Choosing N-representability conditions beyond P, Q and G: 8 electrons in 8 orbitals of the molecule C=C(C)C(N)F with its C2–C3 bond stretched to 2.60 Å

The molecule C₄H₈FN (SMILES C=C(C)C(N)F, with its heavy atoms numbered from the left), with its C2–C3 bond stretched from 1.50 to 2.60 Å. Bond lengths in Å: C1–C2 1.32; C2–C4 1.51; C3–H11 1.09. We keep 8 electrons in 8 atom-centred combinations of RHF/6-31G orbitals, and freeze the other 40. They are 1 = sp(C2→C4), 2 = sp(C4→C2), 3 = sp(C2→C3), 4 = sp(C3→C2), 5 = sp(C3→H11), 6 = s(H11), 7 = p(C1), 8 = p(C2).

H = Σ h_pq E_pq + ½ Σ (pq|rs)(E_pq E_rs − δ_qr E_ps), where E_pq = a_p†a_q + b_p†b_q, and a and b annihilate up and down electrons. Our bounds are for this finite model, defined by these rounded integrals, with h_pq = h_qp, (pq|rs) = (qp|rs) = (rs|pq) and all others zero. Repulsion integrals under 3 were replaced by their mean field. All energies are in millihartree.
h11 = −2980, h22 = −2437, h33 = −2877, h44 = −2373, h55 = −2399, h66 = −1977, h77 = −1961, h88 = −2748, h12 = −494, h13 = −109, h14 = −2, h15 = −2, h17 = 1, h18 = 2, h23 = −29, h24 = 2, h26 = −4, h27 = 2, h28 = 3, h34 = −36, h35 = −1, h36 = −10, h38 = −8, h45 = −116, h46 = −9, h47 = 1, h56 = −424, h57 = 1, h58 = −9, h67 = 1, h68 = 3, h78 = −115
(11|11) = 820, (11|22) = 505, (11|33) = 573, (11|44) = 227, (11|55) = 189, (11|66) = 159, (11|77) = 313, (11|88) = 619, (22|22) = 819, (22|33) = 345, (22|44) = 182, (22|55) = 159, (22|66) = 141, (22|77) = 232, (22|88) = 375, (33|33) = 659, (33|44) = 293, (33|55) = 240, (33|66) = 188, (33|77) = 298, (33|88) = 552, (44|44) = 593, (44|55) = 571, (44|66) = 350, (44|77) = 167, (44|88) = 233, (55|55) = 791, (55|66) = 490, (55|77) = 144, (55|88) = 195, (66|66) = 823, (66|77) = 124, (66|88) = 162, (77|77) = 600, (77|88) = 331, (88|88) = 625
(12|12) = 14, (13|13) = 51, (18|18) = 71, (23|23) = 7, (28|28) = 3, (34|34) = 8, (38|38) = 52, (45|45) = 58, (46|46) = 6, (56|56) = 13, (78|78) = 6
(11|12) = 21, (11|13) = 13, (11|14) = 6, (11|24) = −4, (11|34) = −20, (11|45) = 12, (11|46) = 6, (11|78) = −20, (22|12) = 17, (22|13) = 8, (22|14) = 4, (22|23) = −37, (22|24) = −8, (22|28) = −3, (22|34) = −4, (22|45) = 9, (22|46) = 4, (22|78) = −6, (33|12) = −3, (33|13) = 26, (33|23) = 21, (33|34) = −10, (33|35) = −3, (33|45) = 17, (33|46) = 10, (33|78) = −16, (44|13) = 10, (44|14) = −3, (44|23) = 9, (44|24) = 3, (44|34) = −12, (44|45) = 22, (44|46) = 13, (44|56) = −11, (55|13) = 8, (55|23) = 6, (55|24) = 3, (55|34) = −23, (55|38) = 3, (55|45) = 11, (55|56) = 5, (55|58) = −4, (66|13) = 7, (66|18) = 4, (66|23) = 4, (66|34) = −7, (66|36) = −7, (66|38) = 6, (66|46) = −26, (66|56) = 24, (77|13) = −24, (77|14) = 5, (77|23) = 5, (77|24) = −4, (77|34) = −5, (77|45) = 5, (77|46) = 4, (77|78) = −13, (88|13) = 8, (88|14) = 4, (88|23) = 10, (88|24) = −3, (88|34) = −14, (88|45) = 12, (88|46) = 7, (88|78) = −14
(12|13) = 3, (12|23) = −3, (13|14) = −5, (13|78) = −4, (17|18) = −6, (17|38) = −4, (18|28) = 4, (18|37) = −5, (18|38) = 27, (28|38) = 4, (35|45) = −6, (37|38) = −5, (38|45) = 3, (46|56) = −3

How cheaply can we bound the energy E of the lowest singlet to within 0.5? The variational 2-RDM (two-electron reduced density matrix) lower bound, or bootstrap, is a semidefinite program. Its unknowns are the one- and two-body moments (expectation values), and it minimizes ⟨H⟩ under conditions that the true state meets. The moments that it finds, the minimizer, need not be those of any state. They can be taken real, and averaged over spin rotations. We start with the sum rules ⟨N⟩ = 8, ⟨E_pq N⟩ = 8⟨E_pq⟩ and ⟨S²⟩ = 0, and with ⟨O†O⟩ ≥ 0 for every O that removes two electrons (the P condition), adds two (Q) or moves one (G). At each step we try further conditions, going on to larger ones, up to a limit, if none gains much. We shortlist them by their results, and from that list keep the cheapest that meets the target, or else the cheapest that gains at least nine tenths as much as the best.

For orbital 1, say, α1 = a1†a1, β1 = b1†b1, α1′ = 1 − α1, n1 = E11, m1 = 2 − n1, q1 = n1 − 1, S1 is its spin, and s1 projects on single occupation. A configuration lists the number of electrons in each orbital. The upper bound comes from a trial state, here the lowest singlet eigenvector, at −13356.42. Its main configurations, with their weights rounded down, are 11111111 18.2%, 11112011 8.0%, 02111111 6.7%, 20111111 6.2%, 11110211 4.7%, 11111120 4.0%. Numbers are computed in floating point unless they are called proved. Proved bounds are rounded outwards. Unproved energies and gains can be off by 1 in their last digit, as we round them so that they add up. Working uses the printed numbers, an expectation value given without working uses the unrounded moments, and a 0 may be a small number rounded.

Step 1. P, Q and G give −13365.99, which leaves a gap of 9.57. We show a few of the moments, rounded, in units of 10⁻⁴. We mostly pick ones that differ a lot from the trial state's, or that a test below depends on.
moment | meaning | trial state | minimizer
S3·S6 | spin correlation of sp(C2→C3) and s(H11) | 165 | 301
S3·S8 | spin correlation of sp(C2→C3) and p(C2) | 511 | 641
S4·S5 | spin correlation of sp(C3→C2) and sp(C3→H11) | 181 | 328
S4·S6 | spin correlation of sp(C3→C2) and s(H11) | −193 | −335
S7·S8 | spin correlation of p(C1) and p(C2) | −5104 | −5212
E31 | an electron from sp(C2→C4) to sp(C2→C3) | 912 | 906
E81E83 | electrons from sp(C2→C4) to p(C2) and from sp(C2→C3) to p(C2) | −42 | −165
Against the trial state, the minimizer changes the terms of H that move no electrons by −15.7. Among the others, it saves most on moving two electrons from sp(C2→C4) and sp(C2→C3) to p(C2) (−0.7), then an electron from sp(C2→C4) to sp(C2→C3) (−0.5), then a pair from sp(C2→C4) to p(C2) (−0.4).

Erdahl's T1 condition is ⟨O†O + OO†⟩ ≥ 0 for any sum O of products of three annihilators. The three-body terms cancel. T2 is like T1, but for products of a creator followed by two annihilators. The negative eigenvalues of the whole T1 matrix, over spin orbitals, add up to −3015 in those units, with most weight on products of the orbitals 378 (7%), 478 (6%), 348 (6%) and 347 (5%). Those of T2 add up to −14161, led by 3†34 (2%), 4†34 (2%), 8†78 (2%) and 3†78 (2%).

To find the numbered tests, we scan thousands of simple inequalities at the minimizer, and pick a few that it breaks, favouring short ones with a large estimated gain.

(1) This tests the amplitude for moving two electrons from sp(C2→C3) and p(C1) to sp(C3→C2) and p(C2) with the T2 operators u = E38a7, v = E37a8 and w = E47a7, writing (u,v) for ⟨u†v + vu†⟩.
(u,u) = ⟨½ − ½ q3q7 − ½ q3q8 + ½ q7q8 − 2 S3·S8⟩ = 5000 − ½(275) − ½(−297) + ½(−2966) − 2(641) = 2246
(v,v) = ⟨½ − ½ q3q7 − ½ q3q8 + ½ q7q8 − 2 S3·S7⟩ = 5000 − ½(275) − ½(−297) + ½(−2966) − 2(−680) = 4888
(w,w) = ⟨½ − ½ s7 − ½ q4q7⟩ = 5000 − ½(7035) − ½(−277) = 1621
(u,v) = ⟨−¼ + ¼ q3q7 + ¼ q3q8 − ¼ q7q8 + S3·S7 + S3·S8 − S7·S8⟩ = −2500 + ¼(275) + ¼(−297) − ¼(−2966) + (−680) + 641 − (−5212) = 3409
(u,w) = ⟨½ E83E47⟩ = ½(−3688) = −1844
(v,w) = ⟨−½ E43E87 − ½ E83E47⟩ = −½(8336) − ½(−3688) = −2324
For O = 2u − v + w, (O,O) = 4(2246) + 4888 + 1621 − 4(3409) + 4(−1844) − 2(−2324) = −871, which is impossible. The trial state gives 242.

(2) This tests the amplitude for moving two electrons from sp(C2→C3) and p(C1) to sp(C3→C2) and p(C2) with the T2 operators u = b8†a7a8, v = b3†a4a8 and w = b3†a3a7.
(u,u) = ⟨α7α8β8′ + α7′α8′β8⟩ = ⟨½ s8 + ⅔ S7·S8⟩ = ½(7005) + ⅔(−5212) ≈ 27.8
(v,v) = ⟨β3′α4α8 + β3α4′α8′⟩ = ⟨¼ − ¼ q3q4 − ¼ q3q8 + ¼ q4q8 + ⅓ S3·S4 + ⅓ S3·S8 + ⅓ S4·S8⟩ = 2500 − ¼(−2169) − ¼(−297) + ¼(289) + ⅓(−5733) + ⅓(641) + ⅓(−676) ≈ 1266
(w,w) = ⟨α3β3′α7 + α3′β3α7′⟩ = ⟨½ s3 + ⅔ S3·S7⟩ = ½(7747) + ⅔(−680) ≈ 3420
(u,v) = ⟨−a4†b8†b3a7⟩ = ⟨−⅙ E43E87 − ⅓ E83E47⟩ = −⅙(8336) − ⅓(−3688) = −160
(u,w) = ⟨a3†b8†b3a8⟩ = ⟨−⅔ S3·S8⟩ = −⅔(641) ≈ −427
(v,w) = ⟨a4†a8†a7a3⟩ = ⟨⅙ E43E87 − ⅙ E83E47⟩ = ⅙(8336) − ⅙(−3688) = 2004
For O = 8u − 4v + 3w, (O,O) = 64(27.8) + 16(1266) + 9(3420) − 64(−160) + 48(−427) − 24(2004) ≈ −5537, which is impossible. The trial state gives 1624. Mixing in 5537/7161 ≈ 77% of the trial state would repair it, so alone it can close at most that much of the gap.

T2′ extends T2 by letting each of its two squares add its own single annihilators, on any of the same orbitals, to O. Braces limit O to some orbitals. Three sets in braces give the orbitals for each of O's three factors. Doublet or quartet limits O to that spin.
A condition's cost is its number of Lagrange multipliers: one for an equation or inequality, and r(r + 1)/2 for each spin block with r rows, which makes 6304 for P, Q and G. Its least eigenvalue is that of its matrix at the current minimizer, in the moments' units, with a row for each distinct product of operators. Its gain is the rise in the bound when we add it and solve again.
To search for good orbitals for a type of condition, we estimate the gains of many choices, solve with up to three of the most promising, and list the best. Other candidates may just take the orbitals of a numbered test. In all we solve with 13 conditions, and list 8.
condition | cost | least eigenvalue | gain
(2) alone | 1 | – | 0.49
(1) with any coefficients | 6 | −161 | 0.44
T2 on {3,8}†{3,8}{4,7} | 172 | −68 | 0.56
T1 on {3,8}{2,3,7}{4,7,8} | 396 | −90 | 1.64
T2 on {4,5,6} | 423 | −32 | 0.77
T1 on {1,3,4,7,8} | 875 | −96 | 1.91
quartet T2 on {1,2,4,7,8}†{2,4,7,8}{3,4,7,8} | 1275 | −80 | 1.95
T2′ on {2,4,7,8}†{7,8}{3,4,8} | 1695 | −155 | 1.43
We keep T1 on {1,3,4,7,8}, and the gap falls to 7.66.

Step 2.
moment | meaning | trial state | minimizer
S3·S5 | spin correlation of sp(C2→C3) and sp(C3→H11) | −190 | −354
S4·S5 | spin correlation of sp(C3→C2) and sp(C3→H11) | 181 | 352
S4·S6 | spin correlation of sp(C3→C2) and s(H11) | −193 | −364
S5·S6 | spin correlation of sp(C3→H11) and s(H11) | −4350 | −4382
E31 | an electron from sp(C2→C4) to sp(C2→C3) | 912 | 911

The negative eigenvalues of T1 add up to −2338, led by 128 (5%), 356 (5%), 456 (5%) and 123 (4%). Those of T2 add up to −11131, led by 4†56 (2%), 3†56 (2%), 3†34 (2%) and 4†34 (2%).

(3) This tests the spins and occupations of sp(C3→C2), sp(C3→H11) and s(H11) with the T2 operators u = b5†a5a6 and v = b4†a4a6.
(u,u) = ⟨α5β5′α6 + α5′β5α6′⟩ = ⟨½ s5 + ⅔ S5·S6⟩ = ½(5851) + ⅔(−4382) ≈ 4.2
(v,v) = ⟨α4β4′α6 + α4′β4α6′⟩ = ⟨½ s4 + ⅔ S4·S6⟩ = ½(7764) + ⅔(−364) ≈ 3639
(u,v) = ⟨−a4†b5†b4a5⟩ = ⟨⅔ S4·S5⟩ = ⅔(352) ≈ 235
For O = 17u − v, (O,O) = 289(4.2) + 3639 − 34(235) ≈ −3137, which is impossible. The trial state gives 2593.

(4) An odd number of electrons in sp(C2→C3), sp(C3→H11) and s(H11) leaves a net spin. With Y = q3 − q5 − q6 and T = S3 + S5 + S6, Y + 2Tz is odd, so its square is at least 1, and averaging over rotations gives 3Y² + 4T² ≥ 3.
⟨Y²⟩ = ⟨3 − s3 − s5 − s6 − 2 q3q5 − 2 q3q6 + 2 q5q6⟩ = 30000 − 7720 − 5851 − 5871 − 2(302) − 2(−293) + 2(−4123) = 2294
⟨T²⟩ = ⟨¾ s3 + ¾ s5 + ¾ s6 + 2 S3·S5 + 2 S3·S6 + 2 S5·S6⟩ = ¾(7720) + ¾(5851) + ¾(5871) + 2(−354) + 2(320) + 2(−4382) = 5749.5
⟨3Y² + 4T² − 3⟩ = 3(2294) + 4(5749.5) − 30000 = −120, which is impossible. The trial state gives 86. So alone it can close at most 120/206 ≈ 58% of the gap.

(5) This tests the spins and occupations of sp(C3→C2), sp(C3→H11) and s(H11) with the T2′ operators u = a5E54, v = E64a6 and w = m5a4.
(u,u) = ⟨½ − ½ q5 + ½ s5 − 2 S4·S5⟩ = 6640
(v,v) = ⟨½ + ½ q6 + ½ s6 − 2 S4·S6⟩ = 8091
(w,w) = ⟨2 − 2 q5 − s5⟩ = 11820
(u,v) = ⟨−¼ + ¼ q5 − ¼ q6 + ¼ q5q6 + S5·S6⟩ = −7335
(u,w) = ⟨1 − q5 − ½ s5⟩ = 5910
(v,w) = ⟨−½ + ½ q5 − ½ q6 + ½ q5q6⟩ = −5906
For O = 14u + 12v − w, (O,O) = 196(6640) + 144(8091) + 11820 + 336(−7335) − 28(5910) − 24(−5906) = −9932, which is impossible. The trial state gives 9783.

We can ask that a few orbitals have a positive reduced density matrix, with only the electron numbers and spins that the other orbitals can complete. Its higher moments are new unknowns, shared with any other condition on those orbitals. A density matrix has a row for each allowed state. Higher moments are chosen to make the least eigenvalue as large as possible, even where kept conditions share them.
We solve with 15 conditions, and list 11.
condition | cost | least eigenvalue | gain
(4) alone | 1 | – | 0.04
density matrix of {4,5,6} | 105 | −3.0 | 1.08
T2′ on {5,6}†{4}{5,6} | 115 | −28 | 0.39
(4) for every choice of orbitals | 168 | – | 0.04
T1 on {3,4,5,6} | 220 | −44 | 1.16
(3) for every choice of orbitals | 336 | – | 0.24
density matrices of {1,2,3}, {1,2,4}, {3,5,6} and {4,5,6} | 420 | −3.0 | 1.64
T2′ on {4,5,6}†{4,5}{4,6} | 423 | −34 | 0.87
quartet T2 on {3,4,5}†{3,5,6,8}{4,5,6,8} | 465 | −37 | 1.15
quartet T2 on {1,2,4,7,8}†{2,4,7,8}{3,4,7,8} | 1275 | −24 | 0.35
T1 on {1,3,6}{2,3,4}{1,2,4,5,6} | 1602 | −44 | 2.03
The last addition has cut the gain of quartet T2 on {1,2,4,7,8}†{2,4,7,8}{3,4,7,8} from 1.95 to 0.35. We keep T1 on {1,3,6}{2,3,4}{1,2,4,5,6}, and the gap falls to 5.63.

Step 3.
moment | meaning | trial state | minimizer
S1·S2 | spin correlation of sp(C2→C4) and sp(C4→C2) | −4282 | −4346
S4·S6 | spin correlation of sp(C3→C2) and s(H11) | −193 | −244
S5·S7 | spin correlation of sp(C3→H11) and p(C1) | 19 | −8
E31 | an electron from sp(C2→C4) to sp(C2→C3) | 912 | 926
E21n2 | an electron from sp(C2→C4) to sp(C4→C2), times electrons in sp(C4→C2) | 4951 | 4938

The negative eigenvalues of T1 add up to −2160, led by 128 (5%), 478 (4%), 356 (4%) and 348 (4%). Those of T2 add up to −9830, led by 8†78 (2%), 7†12 (1%), 4†56 (1%) and 8†12 (1%).

(6) This tests the amplitude for moving an electron from sp(C4→C2) to sp(C2→C3) with the T2 operators u = b1†a1a2, v = b2†a1a2, w = b2†a2a3 and x = b8†a2a8.
(u,u) = ⟨α1β1′α2 + α1′β1α2′⟩ = ⟨½ s1 + ⅔ S1·S2⟩ = 16
(v,v) = ⟨α1α2β2′ + α1′α2′β2⟩ = ⟨½ s2 + ⅔ S1·S2⟩ = 37
(w,w) = ⟨α2β2′α3 + α2′β2α3′⟩ = ⟨½ s2 + ⅔ S2·S3⟩ = 2863
(x,x) = ⟨α2α8β8′ + α2′α8′β8⟩ = ⟨½ s8 + ⅔ S2·S8⟩ = 3313
(u,v) = ⟨b2†b1 − b2†b1α1 − b2†b1α2⟩ = ⟨−½ E21n2 + ½ E21m1⟩ = 12
(u,w) = ⟨a3†b1†b2a1⟩ = ⟨⅙ E32 + ⅙ E32q1 + ⅓ E12E31⟩ = 190
(u,x) = ⟨a1†b8†b1a8⟩ = ⟨−⅔ S1·S8⟩ = −150
(v,w) = ⟨−a3†a1α2 + a3†a1β2⟩ = ⟨⅙ E31 + ⅙ E31q2 + ⅓ E21E32⟩ = 57
(v,x) = ⟨a8†b2†b8a1⟩ = ⟨⅙ E21 + ⅙ E21q8 + ⅓ E81E28⟩ = 7
(w,x) = ⟨−a3†b8†b2a8⟩ = ⟨−⅙ E32 − ⅙ E32q8 − ⅓ E82E38⟩ = −29
For O = 19u − 4v − w + x, (O,O) = 361(16) + 16(37) + 2863 + 3313 − 152(12) − 38(190) + 38(−150) + 8(57) − 8(7) − 2(−29) = −1742, which is impossible. The trial state gives 3218.

We solve with 11 conditions, and list 7.
condition | cost | least eigenvalue | gain
(6) with any coefficients | 10 | −5.2 | 0.09
density matrices of {1,2,3}, {1,2,4}, {3,5,6} and {4,5,6} | 420 | −1.4 | 0.29
density matrices of {1,2,3}, {1,2,8}, {3,5,6} and {4,5,6} | 420 | −1.5 | 0.75
T2 on {1,2,8} | 423 | −13 | 0.06
quartet T2 on {3,4,5,6,8}†{3,5,6,7}{4,5,6,7} | 1275 | −24 | 0.37
T1 on {1,7,8}{1,2,4,7}{2,3,7,8} | 1675 | −38 | 1.83
T2′ on {4,5,6,8}†{4,5}{3,4,6} | 1695 | −22 | 0.51
We keep T1 on {1,7,8}{1,2,4,7}{2,3,7,8}, and the gap falls to 3.80.

Step 4.
moment | meaning | trial state | minimizer
q3q5 | excess electrons in sp(C2→C3) times excess electrons in sp(C3→H11) | 242 | 286
S3·S5 | spin correlation of sp(C2→C3) and sp(C3→H11) | −190 | −246
S4·S6 | spin correlation of sp(C3→C2) and s(H11) | −193 | −253
E31 | an electron from sp(C2→C4) to sp(C2→C3) | 912 | 939
E85 | an electron from sp(C3→H11) to p(C2) | 164 | 413
Against the trial state, the minimizer changes the terms of H that move no electrons by −4.2. Among the others, it saves most on moving an electron from sp(C2→C4) to sp(C2→C3) (−0.9), then an electron from sp(C3→H11) to p(C2) (−0.6), then a pair from sp(C3→C2) to sp(C3→H11) (−0.4).

The negative eigenvalues of T1 add up to −1630, led by 356 (6%), 456 (5%), 567 (4%) and 568 (4%). Those of T2 add up to −8036, led by 4†56 (2%), 3†56 (1%), 3†78 (1%) and 3†34 (1%).

(7) This tests the amplitude for moving an electron from sp(C3→H11) to p(C1) with the T2 operators u = b3†a5a6, v = b3†a6a7, w = b5†a3a6 and x = b5†a4a5.
(u,u) = ⟨β3′α5α6 + β3α5′α6′⟩ = ⟨¼ − ¼ q3q5 − ¼ q3q6 + ¼ q5q6 + ⅓ S3·S5 + ⅓ S3·S6 + ⅓ S5·S6⟩ = 3
(v,v) = ⟨β3′α6α7 + β3α6′α7′⟩ = ⟨¼ − ¼ q3q6 − ¼ q3q7 + ¼ q6q7 + ⅓ S3·S6 + ⅓ S3·S7 + ⅓ S6·S7⟩ = 2351
(w,w) = ⟨α3β5′α6 + α3′β5α6′⟩ = ⟨¼ − ¼ q3q5 + ¼ q3q6 − ¼ q5q6 + ⅓ S3·S5 + ⅓ S3·S6 + ⅓ S5·S6⟩ = 1932
(x,x) = ⟨α4α5β5′ + α4′α5′β5⟩ = ⟨½ s5 + ⅔ S4·S5⟩ = 3070
(u,v) = ⟨a7†a5β3 − a7†a5α6⟩ = ⟨⅙ E75 + ⅓ E75q3 − ⅙ E75q6 + ⅙ E35E73 + ⅙ E65E76⟩ = −116
(u,w) = ⟨−a5†b5†b3a3⟩ = ⟨−½ E53²⟩ = 30
(u,x) = ⟨a6†b5†b3a4⟩ = ⟨⅓ E53E64 + ⅙ E63E54⟩ = 96
(v,w) = ⟨a7†b5†b3a3⟩ = ⟨½ E53E73⟩ = 21
(v,x) = 0
(w,x) = ⟨a3†a6†a5a4⟩ = ⟨⅙ E34E65 − ⅙ E64E35⟩ = 1894
For O = 20u + v + w − x, (O,O) = 400(3) + 2351 + 1932 + 3070 + 40(−116) + 40(30) − 40(96) + 2(21) − 2(0) − 2(1894) = −2473, which is impossible. The trial state gives 2314.

We solve with 26 conditions, and list 12. From a long list like this one we also drop some at random, but never the best of all.
condition | cost | least eigenvalue | gain
T2 on {3,5}†{4,6}{3,5,7} | 378 | −7.0 | 0.06
density matrices of {1,2,3}, {1,2,8}, {3,5,6} and {4,5,6} | 420 | −1.3 | 0.17
T1 on {4,5}{5,6}{2,3,4,6,8} | 490 | −16 | 0.57
quartet T2 on {2,3,4,5,6,8}†{3,4,5}{4,5,6,8} | 1485 | −23 | 0.51
T2′ on {3,4,5,6}†{4,5}{4,6,7} | 1695 | −21 | 0.40
density matrices of {4,5,6,7} and {4,5,6,8} | 1890 | −0.50 | 0.72
T1 on {3,4,5,6,7,8} | 2695 | −39 | 0.75
T2 on {3,4,5,6,8}†{5,6}{3,4,5,8} | 3480 | −38 | 0.72
T1 on {1,2,3,4,5,6,8} | 6958 | −37 | 1.01
T2′ on {3,4,5,6,8} | 10455 | −52 | 0.98
all of T1 | 15792 | −54 | 1.70
quartet T2 | 25200 | −45 | 1.68
We keep all of T1, and the gap falls to 2.10.

Step 5.
moment | meaning | trial state | minimizer
S5·S7 | spin correlation of sp(C3→H11) and p(C1) | 19 | −15
S5·S8 | spin correlation of sp(C3→H11) and p(C2) | −23 | 7
S6·S8 | spin correlation of s(H11) and p(C2) | 19 | −14
E31 | an electron from sp(C2→C4) to sp(C2→C3) | 912 | 926
E54 | an electron from sp(C3→C2) to sp(C3→H11) | 331 | 340

The negative eigenvalues of T2 add up to −1254, led by 3†44 (3%), 4†33 (3%), 3†34 (3%) and 4†34 (3%).

We solve with 6 conditions, and list 4.
condition | cost | least eigenvalue | gain
density matrix of {1,2,3,8} | 945 | −0.09 | 0.33
density matrices of {1,2,3,7} and {1,2,3,8} | 1890 | −0.10 | 0.35
T2 on {4,5,6,8} | 2380 | −1.5 | 0.02
quartet T2 | 25200 | −12 | 0.48
We keep quartet T2, and the gap falls to 1.62.

Step 6.
moment | meaning | trial state | minimizer
S3·S7 | spin correlation of sp(C2→C3) and p(C1) | −589 | −611
S3·S8 | spin correlation of sp(C2→C3) and p(C2) | 511 | 531
S4·S8 | spin correlation of sp(C3→C2) and p(C2) | −583 | −602
E31 | an electron from sp(C2→C4) to sp(C2→C3) | 912 | 921
E54 | an electron from sp(C3→C2) to sp(C3→H11) | 331 | 336

condition | cost | least eigenvalue | gain
density matrices of {1,2,3,8} and {1,3,7,8} | 1890 | −0.11 | 0.43
density matrices of {1,2,3,7} and {1,2,3,8} | 1890 | −0.05 | 0.20
We keep the density matrices of {1,2,3,8} and {1,3,7,8}, and the gap falls to 1.19.

Step 7.
moment | meaning | trial state | minimizer
S5·S7 | spin correlation of sp(C3→H11) and p(C1) | 19 | 7
S6·S7 | spin correlation of s(H11) and p(C1) | −18 | −7
S6·S8 | spin correlation of s(H11) and p(C2) | 19 | 7
E31 | an electron from sp(C2→C4) to sp(C2→C3) | 912 | 918
E54 | an electron from sp(C3→C2) to sp(C3→H11) | 331 | 338
Against the trial state, the minimizer changes the terms of H that move no electrons by −1.93. Among the others, it saves most on moving an electron from sp(C2→C4) to sp(C2→C3) (−0.15), then an electron from sp(C3→C2) to sp(C3→H11) (−0.13), then an electron from sp(C3→H11) to p(C2) (−0.06).

The negative eigenvalues of T2 add up to −435, led by 3†44 (8%), 4†33 (8%), 4†34 (6%) and 3†34 (5%).

condition | cost | least eigenvalue | gain
density matrices of {1,2,4}, {1,2,5}, {1,2,6} and {1,2,7} | 420 | 0.03 | 0.00
density matrices of {1,2,3,7} and {1,2,3,8} | 1890 | 0 | 0.01
T2′ on {1,2,3,4,6,7,8}†{3,4,5,7}{3,4,5,8} | 18238 | −14 | 0.15
We keep T2′ on {1,2,3,4,6,7,8}†{3,4,5,7}{3,4,5,8}, and the gap falls to 1.04.

In one more step we solve with 1 condition, but the one that we would keep narrows the gap by only 3%. We stop without it.

These seven additions cost 65272, and fall short of the target. Leaving out each addition in turn would lose 0.00, 0.00, 0.00, 0.35, 0.13, 0.49 and 0.15. For comparison, P, Q and G would leave 2.10 with all of T1 at a cost of 15792, or 0.31 with all of T2′ at a cost of 164856.

For the conditions that we kept, the Lagrange multipliers write H as a constant plus terms with nonnegative expectation values (a sum-of-squares certificate, too long to print). Rounding them and the trial state, checking in exact arithmetic and rounding the result outwards proves −13357.46 ≤ E ≤ −13356.41.
Evaluating the certificate in the trial state shows where the remaining gap is, rounded so as to add up: 0.05 in P, 0.05 in Q, 0.34 in G, 0.15 in all of T1, 0.13 in quartet T2, 0.08 in the density matrices of {1,2,3,8} and {1,3,7,8} and 0.24 in T2′ on {1,2,3,4,6,7,8}†{3,4,5,7}{3,4,5,8}. The other conditions have under 0.01 each.